How much charge puts ON¹⁴⁺'s 5gγ level at −3.125?

An electron in ℝ³ has H = −½Δ − λ(8/r_A + 7/r_B) in atomic units, with A and B fixed 0.4 apart. 5gγ is the lowest level with axial angular momentum 4. We enclose the coupling λ at which its energy is −3.125.

Bounds are rounded outwards (lower ones down, upper ones up), and the denominator ⟨P·WP⟩ is rounded down. Gaps come from the printed bounds.

Put ξ = (r_A+r_B)/0.4, η = (r_B−r_A)/0.4 and ψ = (x+iy)⁴e^(−0.5ξ)P(ξ,η), with AB along z. Times 2r_Ar_B, the equation becomes LP = λWP, with W = 6ξ + 0.4η ≥ 5.6 and
LP = −(ξ²−1)(P_ξξ − P_ξ) − 10ξ(P_ξ − 0.5P) − (1−η²)(P_ηη − 0.25P) + 10ηP_η.
L is symmetric for the weight [(ξ²−1)(1−η²)]⁴e^(−ξ), under which ξ and η are independent, with ⟨ξ⟩ = 2431/266, ⟨ξ²⟩ = 12288/133, ⟨ξ³⟩ = 272501/266, ⟨ξ⁴⟩ = 1644863/133, ⟨η²⟩ = 1/11, ⟨η⁴⟩ = 3/143, ⟨η⁶⟩ = 1/143 and ⟨η⁸⟩ = 7/2431.

λ is the lowest eigenvalue of this problem, and Temple's bound needs a floor ρ under the second. The values of 1/λ are the eigenvalues of the attraction relative to −½Δ + 3.125. For one charge Z they are (2/5)Z times 1/5 (once), 1/6, 1/7, …, from hydrogen's levels at m = 4. By Weyl's inequality, the sum's second is at most A's second plus B's first. So 1/λ₂ ≤ (16/5)(1/6) + (14/5)(1/5), and ρ = 75/82 will do. Adding the two top ones already gives λ ≥ 5/6.

L acts as
L(1) = 0.25 + 5ξ − 0.25η²,
L(η) = 10.25η + 5ξη − 0.25η³,
L(ξ) = −1 − 9.75ξ + 6ξ² − 0.25ξη²,
L(η²) = −2 + 22.25η² + 5ξη² − 0.25η⁴,
so P = 200 + ξ + 7η + 2η² has LP = 45 + 990.25ξ + 71.75η + 6ξ² + 35ξη − 5.5η² + 9.75ξη² − 1.75η³ − 0.5η⁴ and WP = 1200ξ + 80η + 6ξ² + 42.4ξη + 2.8η² + 12ξη² + 0.8η³.
Then ⟨P·LP⟩/⟨P·WP⟩ ≈ 2.031518×10⁶/2425813, the mean, is between 0.83745 and 0.83746, so λ ≤ 0.83746. The residual f = LP − 0.84WP is
45 − 17.75ξ + 4.55η + 0.96ξ² − 0.616ξη − 7.852η² − 0.33ξη² − 2.422η³ − 0.5η⁴.
Averaged over η, f² is about 1962.6 − 1574.8ξ + 401.17ξ² − 34.138ξ³ + 0.92160ξ⁴, and its exact coefficients give ⟨f²⟩ ≤ 1061. The variance is at most ⟨f²/W⟩/⟨P·WP⟩, and W ≥ 5.6 puts that under 1061/(5.6×2425813) ≤ 7.82×10⁻⁵. Temple's bound, mean − variance/(ρ − mean), is λ ≥ 0.83745 − 7.82×10⁻⁵/(75/82 − 0.83746) ≥ 0.8364.

Goerisch's device recovers what W ≥ 5.6 wastes: for any polynomial w, ⟨f²/W⟩ ≤ 2⟨fw⟩ − ⟨Ww²⟩ + ⟨(f−Ww)²⟩/5.6. From 190 at w = 0, the best w of degrees (0,1) in ξ and η gives 79.6 (λ ≥ 0.83702), (1,2) gives 25.2 (λ ≥ 0.83731), (1,4) gives 25.2 (λ ≥ 0.83731), (2,6) gives 21.4 (λ ≥ 0.83733) and (4,8) gives 20.4 (λ ≥ 0.83734).

At w = 0, dropping any term but the 200 from 200 + ξ + 7η + 2η² leaves [0.8360, 0.8375] without 7η, [0.8360, 0.8375] without ξ and [0.8364, 0.8375] without 2η².

Lehmann's method maximizes Temple's bound over all P of given degrees in ξ and η, still with ρ = 75/82. The small w has the same degrees as P, and the large w, which the gap refers to, one more in ξ and two more in η. Each row raises whichever degree turns out to help more.
degrees | λ ≥ (small w) | λ ≥ (large w) | λ ≤ | gap/λ | time
(0,0) | 0.83680 | 0.83736 | 0.83748 | 0.014% | 2 ms
(1,0) | 0.836974 | 0.837403 | 0.837469 | 0.0079% | 3 ms
(1,1) | 0.837380 | 0.837434 | 0.837450 | 0.0019% | 6 ms
(2,1) | 0.8374053 | 0.8374419 | 0.8374490 | 0.00085% | 10 ms
(2,2) | 0.8374409 | 0.8374454 | 0.8374483 | 0.00035% | 20 ms
(3,2) | 0.83744611 | 0.83744726 | 0.83744815 | 0.00011% | 40 ms
(4,2) | 0.83744746 | 0.83744781 | 0.83744813 | 3.8×10⁻⁵% | 70 ms
(5,2) | 0.83744787 | 0.83744799 | 0.83744812 | 1.6×10⁻⁵% | 0.2 s

By scaling, charges 8 and 7 at the distance 0.4λ have the energy (−3.125)/λ². By the virial theorem, distance times energy falls as they part, so ON¹⁴⁺ at 0.4 has 5gγ below (−3.125)/0.837449 ≤ −3.731.